Casimir bounds for a Heisenberg magnet on a graph of ten sites and 17 bonds

Site i has spin sᵢ and spin vector Sᵢ (ħ = 1). Enclose the lowest eigenvalue E₀ of
  (a) H = 3S₁·S₂ + 2S₁·S₃ + S₁·S₄ + 2S₂·S₄ + 3S₂·S₅ + S₃·S₄ + 3S₃·S₆ + 3S₄·S₅ + 2S₄·S₆ + 3S₄·S₇ + S₅·S₇ + 3S₅·S₈ + 3S₆·S₇ + 3S₇·S₈ + 3S₈·S₉ + 3S₈·S₁₀ + 3S₉·S₁₀, with spin 3/2 on sites 1, 3, 8, 9 and 10; 1 on sites 2 and 6; 2 on sites 4, 5 and 7
  (b) H = S₁·S₂ + S₁·S₃ + S₁·S₄ + S₂·S₄ + S₂·S₅ + S₃·S₄ + S₃·S₆ + S₄·S₅ + S₄·S₆ + S₄·S₇ + 4S₅·S₇ + 4S₅·S₈ + S₆·S₇ + S₇·S₈ + S₈·S₉ + S₈·S₁₀ + S₉·S₁₀, with spin 1/2 on sites 1, 3, 9 and 10; 3/2 on sites 2, 4, 5, 6, 7 and 8

(a) Giving each term its own lowest eigenvalue, E₀ ≥ −657/4. Larger blocks can do better, and the addition of angular momenta solves some of them.

If the spins of two groups of sites add up to p ≥ q, the scalar product of their spin vectors is at least −q(p + 1). Allowing stars (a site with some of its neighbours), write H as the sum of the left sides in
  S₉·S₁₀ ≥ −(3/2)·(5/2) = −15/4
  S₁·(S₂ + S₃) ≥ −(3/2)·(7/2) = −21/4
  2S₂·(S₁ + S₅) ≥ −2·1·(9/2) = −9
  S₃·(S₁ + S₆) ≥ −21/4
  S₄·(S₂ + S₅ + S₆ + S₇) ≥ −2·7 = −14
  S₄·(S₁ + S₂ + S₃ + S₅ + S₆ + S₇) ≥ −2·10 = −20
  S₅·(S₂ + S₄ + S₇ + S₈) ≥ −2·(15/2) = −15
  2S₆·(S₃ + S₇) ≥ −9
  S₇·(S₄ + S₆ + S₈) ≥ −2·(11/2) = −11
  2S₈·(S₅ + S₇ + S₉ + S₁₀) ≥ −2·(3/2)·8 = −24
  S₉·(S₈ + S₁₀) ≥ −(3/2)·4 = −6
  S₁₀·(S₈ + S₉) ≥ −6
The shared terms add up: 1 + 1 + 1 = 3 for S₉·S₁₀, S₄·S₅, S₄·S₇; 1 + 2 = 3 for S₁·S₂, S₃·S₆, S₅·S₈, S₇·S₈; 1 + 1 = 2 for S₁·S₃, S₂·S₄, S₄·S₆; 2 + 1 = 3 for S₂·S₅, S₆·S₇, S₈·S₉, S₈·S₁₀. So E₀ ≥ −513/4 = −128.25.

Over all pairs of a group with total spin S, Σ Sᵢ·Sⱼ = [S(S+1) − Σ sᵢ(sᵢ+1)]/2. Allowing fully connected groups, write H as the sum of the left sides in
  S₁·S₂ ≥ −1·(5/2) = −5/2
  2S₃·S₆ ≥ −2·1·(5/2) = −5
  S₁·(S₂ + S₃) ≥ −21/4
  S₂·(S₁ + S₅) ≥ −1·(9/2) = −9/2
  S₆·(S₃ + S₇) ≥ −9/2
  3S₈·(S₅ + S₇) ≥ −3·(3/2)·5 = −45/2
  S₁·S₃ + S₁·S₄ + S₃·S₄ ≥ (0 − 2·(15/4) − 6)/2 = −27/4
  2[S₂·S₄ + S₂·S₅ + S₄·S₅] ≥ 2(0 − 2 − 2·6)/2 = −14
  S₄·S₅ + S₄·S₇ + S₅·S₇ ≥ (0 − 3·6)/2 = −9
  2[S₄·S₆ + S₄·S₇ + S₆·S₇] ≥ 2(0 − 2·6 − 2)/2 = −14
  3[S₈·S₉ + S₈·S₁₀ + S₉·S₁₀] ≥ 3(3/4 − 3·(15/4))/2 = −63/4
Here 1 + 1 + 1 = 3 for S₁·S₂; 2 + 1 = 3 for S₃·S₆, S₄·S₅; 1 + 1 = 2 for S₁·S₃; 1 + 2 = 3 for S₂·S₅, S₆·S₇, S₄·S₇. So E₀ ≥ −415/4 = −103.75. Allowing bipartite blocks (two groups with every bond between them) gains nothing.

For an upper bound, take the state with
  S₂ + S₃ (spin 5/2) and S₁ + S₆ (spin 5/2) coupled to spin 0, with scalar product −35/4
  S₅ + S₇ (spin 4) and S₄ + S₈ (spin 7/2) coupled to spin 1/2 up, with scalar product −35/2 and ⟨S₄ᶻ⟩ = −2/3, ⟨S₅ᶻ⟩ = ⟨S₇ᶻ⟩ = 5/6, ⟨S₈ᶻ⟩ = −1/2
  the singlet S₉·S₁₀ = −15/4
In a group of sites at its largest spin p, Sᵢ acts as sᵢ/p times the group's spin, and an inner bond gives sᵢsⱼ. The moments follow from a rule: if spins p and q are coupled to total spin S with Sᶻ = S, the first has the mean z component [S(S+1) + p(p+1) − q(q+1)]/(2S + 2). A bond between separate factors of the state gives ⟨Sᵢᶻ⟩⟨Sⱼᶻ⟩. This gives ⟨H⟩ = 3·(−21/10) + 2·(−63/20) + 3·(−21/10) + 3·(−5) + 3·(−5) + 4 + 3·(−15/4) + 3·(−15/4) + 3·(−15/4) = −78.65.

Hence −103.75 ≤ E₀ ≤ −78.65, a gap of 32% of the trial energy's depth below the spectrum's mean (at 0).

(b) Term by term, E₀ ≥ −261/4.

Allowing stars, write H as the sum of the left sides in
  (1/2)S₁·(S₂ + S₃ + S₄) ≥ −(1/2)·(1/2)·(9/2) = −9/8
  (1/2)S₂·(S₁ + S₄) ≥ −(1/2)·(3/2)·3 = −9/4
  (1/2)S₃·(S₁ + S₄ + S₆) ≥ −9/8
  (1/2)S₄·(S₁ + S₂ + S₃ + S₅ + S₆ + S₇) ≥ −(1/2)·(3/2)·8 = −6
  (5/2)S₅·(S₇ + S₈) ≥ −(5/2)·(3/2)·4 = −15
  (1/2)S₅·(S₂ + S₇ + S₈) ≥ −(1/2)·(3/2)·(11/2) = −33/8
  (1/2)S₅·(S₂ + S₄ + S₇ + S₈) ≥ −(1/2)·(3/2)·7 = −21/4
  (1/2)S₆·(S₃ + S₄ + S₇) ≥ −(1/2)·(3/2)·(9/2) = −27/8
  (1/2)S₇·(S₄ + S₅ + S₆ + S₈) ≥ −21/4
  (1/2)S₈·(S₅ + S₇ + S₉ + S₁₀) ≥ −(1/2)·(3/2)·5 = −15/4
  (1/2)S₉·(S₈ + S₁₀) ≥ −(1/2)·(1/2)·3 = −3/4
  (1/2)S₁₀·(S₈ + S₉) ≥ −3/4
Here 1/2 + 1/2 = 1 for S₁·S₂, S₁·S₃, S₁·S₄, S₂·S₄, S₃·S₄, S₃·S₆, S₄·S₅, S₄·S₆, S₄·S₇, S₂·S₅, S₆·S₇, S₇·S₈, S₈·S₉, S₈·S₁₀, S₉·S₁₀; 5/2 + 1/2 + 1/2 + 1/2 = 4 for S₅·S₇, S₅·S₈. So E₀ ≥ −195/4 = −48.75.

Allowing fully connected groups, write H as the sum of the left sides in
  S₁·(S₂ + S₄) ≥ −(1/2)·4 = −2
  S₃·(S₁ + S₄ + S₆) ≥ −(1/2)·(9/2) = −9/4
  3S₅·(S₇ + S₈) ≥ −3·(3/2)·4 = −18
  S₂·S₄ + S₂·S₅ + S₄·S₅ ≥ (3/4 − 3·(15/4))/2 = −21/4
  S₄·S₆ + S₄·S₇ + S₆·S₇ ≥ −21/4
  S₅·S₇ + S₅·S₈ + S₇·S₈ ≥ −21/4
  S₈·S₉ + S₈·S₁₀ + S₉·S₁₀ ≥ (3/4 − 15/4 − 2·(3/4))/2 = −9/4
Here 3 + 1 = 4 for S₅·S₇, S₅·S₈. So E₀ ≥ −161/4 = −40.25. Allowing bipartite blocks gains nothing.

For an upper bound, take the state with
  S₂ + S₃ (spin 2) and S₁ + S₄ (spin 2) coupled to spin 0, with scalar product −6
  S₇ + S₈ (spin 3) and S₅ + S₆ (spin 3) coupled to spin 0, with scalar product −12
  the singlet S₉·S₁₀ = −3/4
This gives ⟨H⟩ = −9/8 − 3/8 + 3/4 − 27/8 − 9/8 + 4·(−3) + 4·(−3) − 3 + 9/4 − 3/4 = −123/4 = −30.75.

Hence −40.25 ≤ E₀ ≤ −30.75, a gap of 31% of the trial energy's depth below the spectrum's mean (at 0).